Ground-state bootstrap of an anharmonic well in a magnetic field

A spinless particle of unit mass and charge moves in ℝ², with ħ = 1, in a uniform field B = 0.5 across the plane. H = ½(p − A)² + V, with A = ½B(−y, x) and
  V = −0.5x² + x⁴ + 2y² + 0.5y⁴ + 0.5x²y² − 2xy².
Bound the ground energy E₀ on both sides.

Bounds, including those on V and trial energies, are rounded outwards (lower ones down, upper ones up). Widths, growth factors and percentages come from the printed numbers, and keep two significant digits.

Expanded,
  H = 0.5p_x² + 0.5p_y² − 0.25xp_y + 0.25yp_x + x⁴ + 0.5x²y² + 0.5y⁴ − 2xy² − 0.46875x² + 2.03125y².
Means are averaged over the symmetry y → −y with complex conjugation. The equations of motion are
  i[H, x] = p_x + 0.25y
  i[H, y] = p_y − 0.25x
  i[H, p_x] = 0.25p_y − 4x³ − xy² + 2y² + 0.9375x
  i[H, p_y] = −0.25p_x − x²y − 2y³ + 4xy − 4.0625y
and stationarity gives
  O = y: ⟨p_y⟩ − 0.25⟨x⟩ = 0
  O = p_x: (4⟨p_y⟩ − 64⟨x³⟩ − 16⟨xy²⟩ + 32⟨y²⟩ + 15⟨x⟩)/16 = 0
  O = xy: ⟨xp_y⟩ + ⟨yp_x⟩ − 0.25⟨x²⟩ + 0.25⟨y²⟩ = 0
  O = xp_x: (16⟨p_x²⟩ + 4⟨xp_y⟩ + 4⟨yp_x⟩ − 64⟨x⁴⟩ − 16⟨x²y²⟩ + 32⟨xy²⟩ + 15⟨x²⟩)/16 = 0
  O = yp_y: (16⟨p_y²⟩ − 4⟨xp_y⟩ − 4⟨yp_x⟩ − 16⟨x²y²⟩ − 32⟨y⁴⟩ + 64⟨xy²⟩ − 65⟨y²⟩)/16 = 0
No operator lowers the ground energy, so ⟨O†[H, O]⟩ ≥ 0:
  O = x − iy: −⟨xp_y⟩ + ⟨yp_x⟩ + 0.25⟨x²⟩ + 0.25⟨y²⟩ + 1 ≥ 0
  O = p_x + ip_y: (−4⟨p_x²⟩ − 4⟨p_y²⟩ + 64⟨x³p_y⟩ − 16⟨x²yp_x⟩ + 16⟨xy²p_y⟩ − 32⟨y³p_x⟩ + 64⟨xyp_x⟩ − 32⟨y²p_y⟩ − 15⟨xp_y⟩ − 65⟨yp_x⟩ + 104⟨x²⟩ + 56⟨y²⟩ − 32⟨x⟩ + 25)/16 ≥ 0
  O = p_x − ip_y: (4⟨p_x²⟩ + 4⟨p_y²⟩ − 64⟨x³p_y⟩ + 16⟨x²yp_x⟩ − 16⟨xy²p_y⟩ + 32⟨y³p_x⟩ − 64⟨xyp_x⟩ + 32⟨y²p_y⟩ + 15⟨xp_y⟩ + 65⟨yp_x⟩ + 104⟨x²⟩ + 56⟨y²⟩ − 32⟨x⟩ + 25)/16 ≥ 0
  O = p_x − ix: (−32⟨p_x²⟩ + 8⟨xp_y⟩ − 8⟨yp_x⟩ − 128⟨x⁴⟩ − 32⟨x²y²⟩ + 64⟨xy²⟩ + 222⟨x²⟩ + 16⟨y²⟩ + 1)/32 ≥ 0
  O = p_y − iy: (−32⟨p_y²⟩ + 8⟨xp_y⟩ − 8⟨yp_x⟩ − 32⟨x²y²⟩ − 64⟨y⁴⟩ + 128⟨xy²⟩ + 16⟨x²⟩ − 34⟨y²⟩ − 64⟨x⟩ + 81)/32 ≥ 0
Products of x and p are Weyl-ordered.

The lowest Landau level and V ≥ −0.063, which a sum of squares proves, give E₀ ≥ 0.187. With mixed moments, H equals 1.3 + v†Gv, where the positive pivots of G's Gaussian elimination show that it is a sum of squares:
  v = (p_y, ip_x, y², ixy, x², iy, x, 1), G = [0.5, −0.077, 0, 0.239, 0, −1.08, −0.125, 0; −0.077, 0.5, −0.397, 0, 0.179, 0.125, 0.521, −0.041; 0, −0.397, 0.5, −0.0299, 0.181, 0.034, −0.476, −0.161; 0.239, 0, −0.0299, 0.138, 0.013, −0.524, −0.0218, −0.0031; 0, 0.179, 0.181, 0.013, 1, −0.015, 0, −0.528; −1.08, 0.125, 0.034, −0.524, −0.015, 2.35325, 0.227, 0.004; −0.125, 0.521, −0.476, −0.0218, 0, 0.227, 0.58725, 0.0595; 0, −0.041, −0.161, −0.0031, −0.528, 0.004, 0.0595, 0.301], pivots ≈ 0.50, 0.49, 0.18, 0.021, 0.33, 0.016, 0.0038, 0.012
So E₀ ≥ 1.3.

By themselves, squares O†O with O above weight 2 add nothing, since their leading terms can't cancel. They count in the rows that impose both ⟨O†O⟩ ≥ 0 and ⟨O†[H, O]⟩ ≥ 0. The weights are 1 for x and y and 2 for each momentum. The table has the least and greatest ⟨H⟩ that the constraints allow, for all O up to a weight, from exactly checked semidefinite duals. The width between them is relative to E₀ − min V ≈ 1.65.

constraints | free moments | lower | upper | width | seconds
squares only | 16 | 1.32 | none | — | 0.02
both, weight 2 | 13 | 1.32 | 2.16 | 0.51 | 0.04
both, weight 3 | 27 | 1.5845 | 1.633 | 0.029 | 0.1
both, weight 4 | 43 | 1.590349 | 1.59137 | 6.2×10⁻⁴ | 0.5
both, weight 5 | 70 | 1.59037658 | 1.5903780 | 8.6×10⁻⁷ | 2

A trial state with 46 oscillator states a mode gives E₀ ≤ 1.59037667. With constraints left out at weight 4, each bound's distance from the opposite end of the best interval, [1.59037658, 1.59037667], grows by the factor in brackets:

restriction | lower | upper
momenta appear in no product | 1.576 (×520) | 2.10 (×510)
no product of two momenta | 1.59011 (×9.6) | 1.5917 (×1.3)
no O above weight 2 mixes variables | 1.58950 (×32) | 1.604 (×14)
⟨O†[H, O]⟩ ≥ 0 only to weight 3, stationarity kept | 1.5862 (×150) | 1.632 (×42)
⟨O†O⟩ only to weight 3 | 1.5873 (×110) | 1.607 (×17)

With ⟨H⟩ at most the trial state's energy, the constraints bound other means, beside uncertified values.

mean of | certified at weight 4 | an optimum with squares only
L = xp_y − yp_x | [0.01375, 0.01385] | 0.026
x² + y² | [0.57344, 0.57380] | 0.72
x | [0.17599, 0.17653] | 0.099
x² − y² | [0.11160, 0.11192] | 0.24
(x² + y²)² | [0.62702, 0.62749] | 0.55

The trial states (x + iy)ᵐ exp(−(x² + y²)/4v) have energies
  m = 0: 0.25/v + 1.5625v + 5v² ≤ 1.704 at v = 0.25
  m = 1: 0.5/v − 0.25 + 3.125v + 15v² ≤ 3.437 at v = 0.23
At B = 0, weight 4 and a trial state put the ground energy in [1.574091, 1.574123], so the diamagnetic shift is in [0.0162535, 0.0162857]. Keeping the zero-field state adds B²⟨x² + y²⟩/8 ≈ 0.01803, which is 11% above the shift's upper bound. In other fields, at weight 4:

B | E₀ | ⟨xp_y − yp_x⟩
0.25 | [1.5781, 1.5793] | [0.0067, 0.0070]
0.75 | [1.61051, 1.61141] | [0.0204, 0.0209]
1 | [1.63847, 1.63924] | [0.0273, 0.0279]